The two lowest ¹S levels of Ar¹⁴⁺, by Lehmann's method

Ar¹⁴⁺ has four electrons around a clamped point nucleus of charge Z = 18. In the continuum, H = Σᵢ(pᵢ²/2 − 18/rᵢ) + Σᵢ<ⱼ 1/rᵢⱼ hartree. The sector ¹S has spin 0, L = 0 and even parity, with multiplets at E₁ ≤ E₂ ≤ …. Enclose E₁ and E₂.

Bounds and ranges are rounded outwards (lower ends down, upper ends up), with c and η rounded up. Gaps and the last table's ranges come from the printed numbers.

For a large nuclear charge Z, first-order perturbation theory gives:
order as Z → ∞ | configuration | energy | at Z = 18
1 | 94.9% 1s²2s² and 5.1% 1s²2p² | −(5/4)Z² + 1.5593Z | −376.93
2 | 94.9% 1s²2p² and 5.1% 1s²2s² | −(5/4)Z² + 1.7906Z | −372.77
3 | 96.4% 1s²2s3s and 3.6% 1s²2p3p | −(85/72)Z² + 1.3030Z | −359.05

Lehmann's method needs a proved count of the ¹S levels below some ρ. Bazley's inequality 1/r₁₂ ≥ P(P r₁₂ P)⁻¹P gives solvable Hamiltonians below H, where P projects on pairs from a set of hydrogenic and compact Slater-type orbitals. All omitted orbitals of each l are lowered to the first of them (marked ≥) and feel no repulsion, so the lowest state that uses one is infinitely degenerate, and caps every bound.
orbitals | states | cap (core + omitted orbitals) | E₁ ≥ | E₂ ≥ | E₃ ≥
no repulsion | – | – | −405 | −405 | −382.5
1s–3s, 2p–3p | 34 | ²S + ≥4s at −360.002 | −382.163 | −379.246 | −363.754
1s–3s, 2p–3p + 5 compact | 463 | ²S + ≥4s at −357.229 | −378.754 | −375.954 | −360.804
1s–4s, 2p–4p + 9 compact | 2758 | ²S + ≥5s at −353.342 | −378.346 | −375.315 | −360.328
1s–4s, 2p–4p + 25 compact | 45453 | ²S + ≥5s at −353.139 | −378.014 | −374.573 | −359.979

From above, 500 Gaussians exp(−Σ aᵢⱼ rᵢ·rⱼ), projected on ¹S, give E₁ ≤ −377.81291 and E₂ ≤ −374.1721. E₁ and E₂ are at least 3.2 apart; E₂ and E₃ are at least 14 apart. So exactly two levels lie below ρ = −359.979.

If (H − x)(H − ρ)/(H + c) is negative on a j-dimensional trial space, with H + c > 0, at least j levels lie between x and ρ. For normalized Ritz vectors ψᵢ with values Uᵢ, the inverse is needed only on Rᵢ = (H − Uᵢ)ψᵢ, and only from above (Goerisch). Split H into kinetic and potential energy, T + V. In this sector H ≥ −378.014, so a dilation gives 0.82T + V ≥ −378.014/0.82. Hence H + c ≥ 0.18(T + 40) for c = 469 ≥ 0.18 × 40 + 378.014/0.82. Heat kernels then give a matrix η ≥ ⟨Rᵢ,(T + 40)⁻¹Rⱼ⟩. As (ρ + c)/0.18 ≤ 606, level i loses about 606ηᵢᵢ/(ρ − Uᵢ) while that is well below the spacings. Otherwise a higher vector's loss can drag down the levels beneath it. The proved bounds solve the whole 2×2 problem, in ball arithmetic.
15 Gaussians (2.0 s):
  U₁ = −376.598, ‖R₁‖² = 28700, η₁₁ = 0.912, proved E₁ ≥ −413.5
  U₂ = −372.217, ‖R₂‖² = 28100, η₂₂ = 1.44, proved E₂ ≥ −400.7
50 Gaussians (9.0 s):
  U₁ = −377.741, ‖R₁‖² = 8130, η₁₁ = 0.0635, proved E₁ ≥ −381.01
  U₂ = −373.988, ‖R₂‖² = 11900, η₂₂ = 0.159, proved E₂ ≥ −379.21
180 Gaussians (76 s):
  U₁ = −377.8102, ‖R₁‖² = 2110, loss ≈ 606 × 0.00291/17.8 = 0.099, proved E₁ ≥ −377.9093
  U₂ = −374.164, ‖R₂‖² = 3140, loss ≈ 606 × 0.00786/14.2 = 0.34, proved E₂ ≥ −374.499
500 Gaussians (640 s):
  U₁ = −377.81291, ‖R₁‖² = 531, loss ≈ 606 × 2.31×10⁻⁴/17.8 = 0.0079, proved E₁ ≥ −377.82076
  U₂ = −374.1721, ‖R₂‖² = 799, loss ≈ 606 × 6.79×10⁻⁴/14.2 = 0.029, proved E₂ ≥ −374.2011

Lower bounds with 500 Gaussians, and gaps relative to binding energies of about 31.3 and 27.7:
method | E₁ | E₂
comparison Hamiltonian | −378.014 (0.64%) | −374.573 (1.4%)
Lehmann without the weight 1/(H + c) | −431.1 (170%) | −407.0 (119%)
one vector, ρ = the next comparison level | −377.8481 (0.11%) | −374.2011 (0.10%)
one vector, ρ = the bound just proved for the level above | −377.8448 (0.10%) | −374.2011 (0.10%)
both vectors together | −377.82076 (0.025%) | −374.2011 (0.10%)
For E₁, moving ρ from −374.573 to −359.979 by including the higher vector narrows the gap by a factor of 4.5.

The ¹S continuum starts at the lowest ²S level of Ar¹⁵⁺, which a separate calculation puts in [−346.4991, −346.4987]. The best enclosures follow, with each binding energy also written as 112.5/ν². The last two columns are the trial states', and uncertified.
i | Eᵢ | Eᵢ − E₁ | binding | ν | ⟨Σrᵢ⟩ | repulsion
1 | [−377.82076, −377.81291] | 0 | [31.3138, 31.3221] | [1.89518, 1.89544] | 0.893 | 26.30
2 | [−374.2011, −374.1721] | [3.611, 3.649] | [27.673, 27.703] | [2.0151, 2.0163] | 0.813 | 29.41